Bazley against Temple for masses 1, 1 and 10 and charges −3/4, −1 and 6

In the 3D continuum (ħ = 1), three particles with masses 1, 1 and 10 and charges −3/4, −1 and 6 have
H = p₁²/2 + p₂²/2 + p₃²/20 + 3/(4r₁₂) − 9/(2r₁₃) − 6/r₂₃.
E is the bottom of the spectrum at zero total momentum, with no exchange symmetry imposed.

Final and intermediate bounds are rounded outwards (lower ones down, upper ones up), with the masses around a fixed centre rounded up. Gaps come from the printed bounds.

1. Bazley's projection. Since p₃² = (p₁ + p₂)² = −p₁²/3 + p₂²/4 + (3/4)((4/3)p₁ + p₂)², the kinetic energy is at least that of masses 1.04 and 0.976 around a fixed centre. Without 3/(4r₁₂) the ground state is exp(−4.68r₁₃ − 5.856r₂₃), at −10.53 − 17.568 = −28.098, and the next level is 7.8975 higher. That alone gives E ≥ −28.098. The bare ground state has ⟨r₁₂⟩ = 3/9.36 + 3/11.712 − (3·4.68² + 7·4.68·5.856 + 3·5.856²)/(2·10.536³) ≤ 0.4226, so by Cauchy–Schwarz 3/(4r₁₂) is at least (3/4)/0.4226 times its projector. That lifts this one state and leaves the next level where it is.
E ≥ −28.098 + min((3/4)/0.4226, 7.8975) ≥ −26.324. It also shows that H's second level is at least −20.201.

2. Unscreened exponents. For ψ = exp(−4.09r₁₃ − 5.45r₂₃),
Hψ/ψ = −25.53683 − 0.001/r₁₃ − 0.005/r₂₃ + 3/(4r₁₂) − 2.22905·cos θ, with θ the angle at 3.
1/r₁₃ has mean and standard deviation 4.09, and 1/r₂₃ has 5.45; cos θ has mean 0 and variance 1/3. These are independent. Particle 2's cloud has the potential 1/r − (5.45 + 1/r)e^(−10.9r), and ⟨1/r₁₂²⟩ = ∫k dk/((1 + k²/66.9124)(1 + k²/118.81))².
⟨1/r₁₂⟩ = 4.09·5.45·(4.09² + 3·4.09·5.45 + 5.45²)/9.54³ ≈ 2.908792
⟨1/r₁₂²⟩ = 2·22.2905²·46.4306/12.9744² − 8·22.2905⁴·ln(5.45/4.09)/12.9744³ ≈ 14.49899, so Var(1/r₁₂) ≈ 6.0379
⟨1/(r₁₂r₁₃)⟩ = 4.09²·5.45·14.99/9.54² ≈ 15.01578, so their covariance is about 3.1188
⟨1/(r₁₂r₂₃)⟩ = 5.45²·4.09·13.63/9.54² ≈ 18.19346, so their covariance is about 2.3405
⟨cos θ/r₁₂⟩ = 22.2905²/9.54³ ≈ 0.57226
H's mean is −25.53683 − 0.001·4.09 − 0.005·5.45 + (3/4)·2.908792, between −23.387 and −23.386, so E ≤ −23.386. Its variance, about (0.001·4.09)² + (0.005·5.45)² + 2.22905²/3 + (9/16)·6.0379 − 0.0015·3.1188 − 0.0075·2.3405 − 3.343575·0.57226, is at most 3.118.
Temple's inequality, mean − variance/(second level − mean), gives E ≥ −23.387 − 3.118/(23.386 − 20.201) ≥ −24.366.

3. Screened exponents. For ψ = exp(−3.8r₁₃ − 5.3r₂₃),
Hψ/ψ = −23.3915 − 0.32/r₁₃ − 0.17/r₂₃ + 3/(4r₁₂) − 2.014·cos θ.
1/r₁₃ has mean and standard deviation 3.8, and 1/r₂₃ has 5.3.
⟨1/r₁₂⟩ = 3.8·5.3·(3.8² + 3·3.8·5.3 + 5.3²)/9.1³ ≈ 2.75145
⟨1/r₁₂²⟩ = 2·20.14²·42.53/13.65² − 8·20.14⁴·ln(5.3/3.8)/13.65³ ≈ 12.9906, so Var(1/r₁₂) ≈ 5.4201
⟨1/(r₁₂r₁₃)⟩ = 3.8²·5.3·14.4/9.1² ≈ 13.3083, so their covariance is about 2.8528
⟨1/(r₁₂r₂₃)⟩ = 5.3²·3.8·12.9/9.1² ≈ 16.6281, so their covariance is about 2.0454
⟨cos θ/r₁₂⟩ = 20.14²/9.1³ ≈ 0.53826
H's mean is −23.3915 − 0.32·3.8 − 0.17·5.3 + (3/4)·2.75145, between −23.445 and −23.444, so E ≤ −23.444. Its variance, about (0.32·3.8)² + (0.17·5.3)² + 2.014²/3 + (9/16)·5.4201 − 0.48·2.8528 − 0.255·2.0454 − 3.021·0.53826, is at most 3.175.
Temple's inequality gives E ≥ −23.445 − 3.175/(23.444 − 20.201) ≥ −24.425.

4. Retuned exponents, aimed at Temple's bound. For ψ = exp(−3.95r₁₃ − 5.4r₂₃),
Hψ/ψ = −24.619375 − 0.155/r₁₃ − 0.06/r₂₃ + 3/(4r₁₂) − 2.133·cos θ.
1/r₁₃ has mean and standard deviation 3.95, and 1/r₂₃ has 5.4.
⟨1/r₁₂⟩ = 3.95·5.4·(3.95² + 3·3.95·5.4 + 5.4²)/9.35³ ≈ 2.837888
⟨1/r₁₂²⟩ = 2·21.33²·44.7625/13.5575² − 8·21.33⁴·ln(5.4/3.95)/13.5575³ ≈ 13.81103, so Var(1/r₁₂) ≈ 5.7574
⟨1/(r₁₂r₁₃)⟩ = 3.95²·5.4·14.75/9.35² ≈ 14.21532, so their covariance is about 3.0057
⟨1/(r₁₂r₂₃)⟩ = 5.4²·3.95·13.3/9.35² ≈ 17.52318, so their covariance is about 2.1986
⟨cos θ/r₁₂⟩ = 21.33²/9.35³ ≈ 0.55660
H's mean is −24.619375 − 0.155·3.95 − 0.06·5.4 + (3/4)·2.837888, between −23.428 and −23.427, so E ≤ −23.427. Its variance, about (0.155·3.95)² + (0.06·5.4)² + 2.133²/3 + (9/16)·5.7574 − 0.2325·3.0057 − 0.09·2.1986 − 3.1995·0.55660, is at most 2.558.
Temple's inequality gives E ≥ −23.428 − 2.558/(23.427 − 20.201) ≥ −24.221.

Result: −24.221 ≤ E ≤ −23.444. Relative to the trial state's total binding, 23.444, the gaps are 19.9% (no repulsion), 12.3% (Bazley), 3.9% (Temple, unscreened exponents), 4.2% (Temple, screened exponents) and 3.3% (Temple, retuned exponents). A large basis gives −23.472 (uncertified), 0.749 above the lower bound and 0.028 below the upper. By Eckart's inequality, the ground state's weight in exp(−3.8r₁₃ − 5.3r₂₃) is at least (23.444 − 20.201)/(24.221 − 20.201) ≥ 0.80.

Second case. Three particles with masses 1, 1 and 10 and charges −3/2, −1 and 6 have
H = p₁²/2 + p₂²/2 + p₃²/20 + 3/(2r₁₂) − 9/r₁₃ − 6/r₂₃.

1. Bazley's projection. Since p₃² = (p₁ + p₂)² = p₁²/3 − p₂²/2 + (3/2)((2/3)p₁ + p₂)², the kinetic energy is at least that of masses 0.968 and 1.06 around a fixed centre. Without 3/(2r₁₂) the ground state is exp(−8.712r₁₃ − 6.36r₂₃), at −39.204 − 19.08 = −58.284, and the next level is 14.31 higher. That alone gives E ≥ −58.284. The bare ground state has ⟨r₁₂⟩ = 3/17.424 + 3/12.72 − (3·8.712² + 7·8.712·6.36 + 3·6.36²)/(2·15.072³) ≤ 0.3005, so by Cauchy–Schwarz 3/(2r₁₂) is at least (3/2)/0.3005 times its projector.
E ≥ −58.284 + min((3/2)/0.3005, 14.31) ≥ −53.293. It also shows that H's second level is at least −43.974.

2. Unscreened exponents. For ψ = exp(−8.18r₁₃ − 5.45r₂₃),
Hψ/ψ = −53.138195 − 0.002/r₁₃ − 0.005/r₂₃ + 3/(2r₁₂) − 4.4581·cos θ, with θ the angle at 3.
1/r₁₃ has mean and standard deviation 8.18, and 1/r₂₃ has 5.45; cos θ has mean 0 and variance 1/3. These are independent. Particle 2's cloud has the potential 1/r − (5.45 + 1/r)e^(−10.9r), and ⟨1/r₁₂²⟩ = ∫k dk/((1 + k²/267.6496)(1 + k²/118.81))².
⟨1/r₁₂⟩ = 8.18·5.45·(8.18² + 3·8.18·5.45 + 5.45²)/13.63³ ≈ 4.05570
⟨1/r₁₂²⟩ = 2·44.581²·96.6149/37.2099² − 8·44.581⁴·ln(8.18/5.45)/37.2099³ ≈ 28.2981, so Var(1/r₁₂) ≈ 11.849
⟨1/(r₁₂r₁₃)⟩ = 8.18²·5.45·19.08/13.63² ≈ 37.4533, so their covariance is about 4.2777
⟨1/(r₁₂r₂₃)⟩ = 5.45²·8.18·21.81/13.63² ≈ 28.5240, so their covariance is about 6.4204
⟨cos θ/r₁₂⟩ = 44.581²/13.63³ ≈ 0.78490
H's mean is −53.138195 − 0.002·8.18 − 0.005·5.45 + (3/2)·4.05570, between −47.099 and −47.098, so E ≤ −47.098. Its variance, about (0.002·8.18)² + (0.005·5.45)² + 4.4581²/3 + (9/4)·11.849 − 0.006·4.2777 − 0.015·6.4204 − 13.3743·0.78490, is at most 22.67.
Temple's inequality, mean − variance/(second level − mean), gives E ≥ −47.099 − 22.67/(47.098 − 43.974) ≥ −54.356.

3. Screened exponents. For ψ = exp(−8r₁₃ − 4.7r₂₃),
Hψ/ψ = −47.3495 − 0.2/r₁₃ − 0.83/r₂₃ + 3/(2r₁₂) − 3.76·cos θ.
1/r₁₃ has mean and standard deviation 8, and 1/r₂₃ has 4.7.
⟨1/r₁₂⟩ = 8·4.7·(8² + 3·8·4.7 + 4.7²)/12.7³ ≈ 3.650813
⟨1/r₁₂²⟩ = 2·37.6²·86.09/41.91² − 8·37.6⁴·ln(8/4.7)/41.91³ ≈ 23.05546, so Var(1/r₁₂) ≈ 9.7270
⟨1/(r₁₂r₁₃)⟩ = 8²·4.7·17.4/12.7² ≈ 32.45037, so their covariance is about 3.2439
⟨1/(r₁₂r₂₃)⟩ = 4.7²·8·20.7/12.7² ≈ 22.68029, so their covariance is about 5.5215
⟨cos θ/r₁₂⟩ = 37.6²/12.7³ ≈ 0.69018
H's mean is −47.3495 − 0.2·8 − 0.83·4.7 + (3/2)·3.650813, between −47.375 and −47.374, so E ≤ −47.374. Its variance, about (0.2·8)² + (0.83·4.7)² + 3.76²/3 + (9/4)·9.7270 − 0.6·3.2439 − 2.49·5.5215 − 11.28·0.69018, is at most 20.90.
Temple's inequality gives E ≥ −47.375 − 20.90/(47.374 − 43.974) = −7279/136 ≥ −53.523.

4. Retuned exponents, aimed at Temple's bound. For ψ = exp(−8.1r₁₃ − 5.04r₂₃),
Hψ/ψ = −50.05638 − 0.09/r₁₃ − 0.456/r₂₃ + 3/(2r₁₂) − 4.0824·cos θ.
1/r₁₃ has mean and standard deviation 8.1, and 1/r₂₃ has 5.04.
⟨1/r₁₂⟩ = 8.1·5.04·(8.1² + 3·8.1·5.04 + 5.04²)/13.14³ ≈ 3.841439
⟨1/r₁₂²⟩ = 2·40.824²·91.0116/40.2084² − 8·40.824⁴·ln(8.1/5.04)/40.2084³ ≈ 25.45865, so Var(1/r₁₂) ≈ 10.702
⟨1/(r₁₂r₁₃)⟩ = 8.1²·5.04·18.18/13.14² ≈ 34.81799, so their covariance is about 3.7023
⟨1/(r₁₂r₂₃)⟩ = 5.04²·8.1·21.24/13.14² ≈ 25.31103, so their covariance is about 5.9502
⟨cos θ/r₁₂⟩ = 40.824²/13.14³ ≈ 0.73459
H's mean is −50.05638 − 0.09·8.1 − 0.456·5.04 + (3/2)·3.841439, between −47.322 and −47.321, so E ≤ −47.321. Its variance, about (0.09·8.1)² + (0.456·5.04)² + 4.0824²/3 + (9/4)·10.702 − 0.27·3.7023 − 1.368·5.9502 − 12.2472·0.73459, is at most 17.32.
Temple's inequality gives E ≥ −47.322 − 17.32/(47.321 − 43.974) ≥ −52.497.

Result: −52.497 ≤ E ≤ −47.374. Relative to the trial state's total binding, 47.374, the gaps are 23.0% (no repulsion), 12.5% (Bazley), 14.7% (Temple, unscreened exponents), 13.0% (Temple, screened exponents) and 10.8% (Temple, retuned exponents). A large basis gives −47.450 (uncertified). By Eckart's inequality, the ground state's weight in exp(−8r₁₃ − 4.7r₂₃) is at least (47.374 − 43.974)/(52.497 − 43.974) ≥ 0.39.